Three-spin clusters in a Heisenberg magnet on an infinite orthogonal-dimer chain

Site i has spin sᵢ and spin vector Sᵢ (ħ = 1). H is the sum of h over all shifts of the site numbers by multiples of 4. Enclose the ground-state energy per cell, e₀, for
  (a) h = S₁·S₂ + S₁·S₃ + S₂·S₃ + 2S₂·S₄ + 2S₃·S₄ + S₄·S₅, with all spins 1/2
  (b) h = 2S₁·S₂ + 2S₁·S₃ + 3S₂·S₃ + 2S₂·S₄ + 2S₃·S₄ + S₄·S₅, with all spins 1/2
  (c) h = 3S₁·S₂ + 3S₁·S₃ + 3S₂·S₃ + 2S₂·S₄ + S₃·S₄ + S₄·S₅, with all spins 1/2

(a) Giving each term its own lowest eigenvalue, e₀ ≥ −6. On the doublets of three spins ½, the swaps 2Sᵢ·Sⱼ + ½ act as reflections in mirrors 60° apart. So a cluster with couplings u, v, w has the levels −(u + v + w)/4 ± R/2, with R² = u² + v² + w² − uv − uw − vw, and a quartet at (u + v + w)/4. Translates of a term count as the same term. Split h into these parts:
  (1/4)S₁·S₂ + (1/4)S₁·S₃ + (1/4)S₂·S₃ has R² = 1/16 + 1/16 + 1/16 − 1/16 − 1/16 − 1/16 = 0, minimum −3/16
  (3/4)S₁·S₂ + (3/4)S₂·S₄ has R² = 9/16 + 9/16 − 9/16 = 9/16, minimum −3/4
  (3/4)S₁·S₃ + (3/4)S₃·S₄ has R² = 9/16, minimum −3/4
  (3/4)S₂·S₃ + (3/4)S₂·S₄ + (3/4)S₃·S₄ has R² = 9/16 + 9/16 + 9/16 − 9/16 − 9/16 − 9/16 = 0, minimum −9/16
  (1/2)S₂·S₄ + (1/2)S₄·S₅ has R² = 1/4 + 1/4 − 1/4 = 1/4, minimum −1/2
  (1/2)S₃·S₄ + (1/2)S₄·S₅ has R² = 1/4, minimum −1/2
The shared terms add up: 1/4 + 3/4 = 1 for S₁·S₂, S₁·S₃, S₂·S₃; 3/4 + 3/4 + 1/2 = 2 for S₂·S₄, S₃·S₄; 1/2 + 1/2 = 1 for S₄·S₅. So e₀ ≥ −13/4 = −3.25.

For an upper bound, take the state, repeated every four sites, with
  S₂ + S₃ (spin 1) and S₁ + S₄ (spin 1) coupled to spin 0, with scalar product −2
In a group of sites at its largest spin p, Sᵢ acts as sᵢ/p times the group's spin, and an inner bond gives sᵢsⱼ. A bond between separate factors of the state gives ⟨Sᵢᶻ⟩⟨Sⱼᶻ⟩. This gives ⟨h⟩ = −1/2 − 1/2 + 1/4 + 2·(−1/2) + 2·(−1/2) = −11/4 = −2.75.

Hence −3.25 ≤ e₀ ≤ −2.75, a gap of 18% of the trial energy's depth below the spectrum's mean (at 0). A ring of 12 sites gives −2.806 (uncertified).

(b) Term by term, e₀ ≥ −9. Split h into these parts:
  (7/4)S₁·S₂ + (7/4)S₁·S₃ + (7/4)S₂·S₃ has R² = 49/16 + 49/16 + 49/16 − 49/16 − 49/16 − 49/16 = 0, minimum −21/16
  (1/4)S₁·S₂ + (1/4)S₂·S₄ has R² = 1/16 + 1/16 − 1/16 = 1/16, minimum −1/4
  (1/4)S₁·S₃ + (1/4)S₃·S₄ has R² = 1/16, minimum −1/4
  (5/4)S₂·S₃ + (5/4)S₂·S₄ + (5/4)S₃·S₄ has R² = 25/16 + 25/16 + 25/16 − 25/16 − 25/16 − 25/16 = 0, minimum −15/16
  (1/2)S₂·S₄ + (1/2)S₄·S₅ has R² = 1/4, minimum −1/2
  (1/2)S₃·S₄ + (1/2)S₄·S₅ has R² = 1/4, minimum −1/2
Here 7/4 + 1/4 = 2 for S₁·S₂, S₁·S₃; 7/4 + 5/4 = 3 for S₂·S₃; 1/4 + 5/4 + 1/2 = 2 for S₂·S₄, S₃·S₄; 1/2 + 1/2 = 1 for S₄·S₅. So e₀ ≥ −15/4 = −3.75.

For an upper bound, take the state, repeated every four sites, with
  S₁ + S₄ (spin 1) and S₂ + S₃ (spin 1) coupled to spin 0, with scalar product −2
This gives ⟨h⟩ = 2·(−1/2) + 2·(−1/2) + 3·(1/4) + 2·(−1/2) + 2·(−1/2) = −13/4 = −3.25.

Hence −3.75 ≤ e₀ ≤ −3.25, a gap of 15% of the trial energy's depth below the spectrum's mean (at 0). A ring of 12 sites gives −3.290.

(c) Term by term, e₀ ≥ −39/4. Split h into these parts:
  (5/2)S₁·S₂ + (5/2)S₁·S₃ + (5/2)S₂·S₃ has R² = 25/4 + 25/4 + 25/4 − 25/4 − 25/4 − 25/4 = 0, minimum −15/8
  (1/2)S₁·S₂ + (1/2)S₂·S₄ has R² = 1/4, minimum −1/2
  (1/2)S₁·S₃ + (1/2)S₃·S₄ has R² = 1/4, minimum −1/2
  (1/2)S₂·S₃ + (1/2)S₂·S₄ + (1/2)S₃·S₄ has R² = 1/4 + 1/4 + 1/4 − 1/4 − 1/4 − 1/4 = 0, minimum −3/8
  S₂·S₄ + S₄·S₅ has R² = 1 + 1 − 1 = 1, minimum −1
Here 5/2 + 1/2 = 3 for S₁·S₂, S₁·S₃, S₂·S₃; 1/2 + 1/2 + 1 = 2 for S₂·S₄; 1/2 + 1/2 = 1 for S₃·S₄. So e₀ ≥ −17/4 = −4.25.

For an upper bound, take the state, repeated every four sites, with
  the singlets S₁·S₃ = S₂·S₄ = −3/4
This gives ⟨h⟩ = 3·(−3/4) + 2·(−3/4) = −15/4 = −3.75.

Hence −4.25 ≤ e₀ ≤ −3.75, a gap of 13% of the trial energy's depth below the spectrum's mean (at 0). A ring of 12 sites gives −3.905.